A waveguide of width 3 with three bulges

x | 0 | 3 | 4 | 6 | 12 | 14 | 20 | 23 | 25
ceiling | 3 | 2 | 5 | 2 | 3 | 4 | 2 | 5 | 3
floor | 0 | 0 | 0 | 0 | 0 | 0 | 0 | 0 | 0

Two hard walls run straight between these heights, and level beyond them. Bound the eigenvalues λₙ of −∇² below the continuum.

Bounds are rounded outwards (lower ones down, upper ones up), and all levels with the potential V are rounded down. Gaps and percentages come from the printed numbers.

The continuum's edge is π²/9 = 1.096623. A cross-section of width w costs at least V = π²/w², so the lowest level of −f″ + Vf is a lower bound. Trial states f(x) times the local transverse ground state instead see W = V + (π²(a² + ab + b²)/3 + (a − b)²/4)/w², where a and b are the floor's and ceiling's slopes. So every level of −f″ + Wf is an upper bound (Born–Huang).

x | w | a, b | Ww²
0 to 3 | 3 to 2 | 0, −1/3 | 28π²/27 + 1/36 = 10.26
3 to 4 | 2 to 5 | 0, 3 | 4π² + 9/4 = 41.73
4 to 6 | 5 to 2 | 0, −3/2 | 7π²/4 + 9/16 = 17.83
6 to 12 | 2 to 3 | 0, 1/6 | 109π²/108 + 1/144 = 9.968
12 to 14 | 3 to 4 | 0, 1/2 | 13π²/12 + 1/16 = 10.75
14 to 20 | 4 to 2 | 0, −1/3 | 28π²/27 + 1/36 = 10.26
20 to 23 | 2 to 5 | 0, 1 | 4π²/3 + 1/4 = 13.41
23 to 25 | 5 to 3 | 0, −1 | 4π²/3 + 1/4 = 13.41

At the energy edge − κ², the solution that decays on the left starts with f′/f = κ. By Sturm, a level lies lower exactly if f has a node or ends with f′/f < −κ. In unit steps, integrate with each step's least V at κ = 0.63, and with its largest W at κ = 0.12. The integration carries unrounded values.

to x | w there | least V | f′/f | largest W | f′/f
1 | 8/3 | 1.097 | 0.630 | 1.443 | 0.400
2 | 7/3 | 1.388 | 0.787 | 1.885 | 0.789
3 | 2 | 1.813 | 1.019 | 2.566 | 1.173
4 | 5 | 0.395 | 0.317 | 10.432 | 3.052
5 | 7/2 | 0.395 | −0.017 | 1.456 | 0.910
6 | 2 | 0.806 | 0.087 | 4.459 | 1.806
7 | 13/6 | 2.102 | 1.007 | 2.492 | 1.234
8 | 7/3 | 1.813 | 1.049 | 2.123 | 1.046
9 | 5/2 | 1.579 | 0.954 | 1.831 | 0.895
10 | 8/3 | 1.388 | 0.852 | 1.595 | 0.755
11 | 17/6 | 1.229 | 0.755 | 1.402 | 0.620
12 | 3 | 1.097 | 0.663 | 1.242 | 0.486
13 | 7/2 | 0.806 | 0.467 | 1.195 | 0.405
14 | 4 | 0.617 | 0.258 | 0.878 | 0.129
15 | 11/3 | 0.617 | 0.136 | 0.763 | −0.200
16 | 10/3 | 0.734 | 0.150 | 0.924 | −0.465
17 | 3 | 0.888 | 0.287 | 1.140 | −0.751
18 | 8/3 | 1.097 | 0.509 | 1.443 | −1.305
19 | 7/3 | 1.388 | 0.757 | 1.885 | node
20 | 2 | 1.813 | 1.014 | 2.566 | –
21 | 3 | 1.097 | 0.719 | 3.352 | –
22 | 4 | 0.617 | 0.364 | 1.490 | –
23 | 5 | 0.395 | 0.017 | 0.838 | –
24 | 4 | 0.395 | −0.317 | 0.838 | –
25 | 3 | 0.617 | −0.597 | 1.490 | –

The first ends above −0.63 with no node, so no level is below 0.6997. The second has a node, so λ₁ ≤ 1.083. These and finer steps give these levels, where with V only the first is a bound:

step | levels with V | with W
1 | 0.7029, 0.8510, 0.9170 | 1.0794
1/4 | 0.7861, 0.9053 | 0.9943, 1.0507
1/32 | 0.8156, 0.9237 | 0.9731, 1.0131

Cutting off a lead 1.5 widths down with a Robin wall of coefficient κ leaves a tail that costs at least its threshold minus κ². So λₙ is at least the smaller of that and the cut region's n-th level, which finite elements bound by Lehmann–Goerisch. The same functions, with tails that decay at the rate κ, give upper bounds. Binding is the edge minus the upper bound.

n | κ | lower | upper | binding/edge | gap/binding
1 | 0.4124 | 0.926492 | 0.926496 | 15.5% | 0.0024%
2 | 0.3736 | 0.956994 | 0.956995 | 12.7% | 0.00072%

Neumann cuts at x = 0 and 25 leave level 3 at or above 1.413, so exactly two levels lie below the edge. Of the binding energies of the first two, in steps of 1/32, V gives 165% and 124%, and W gives 73% and 60%.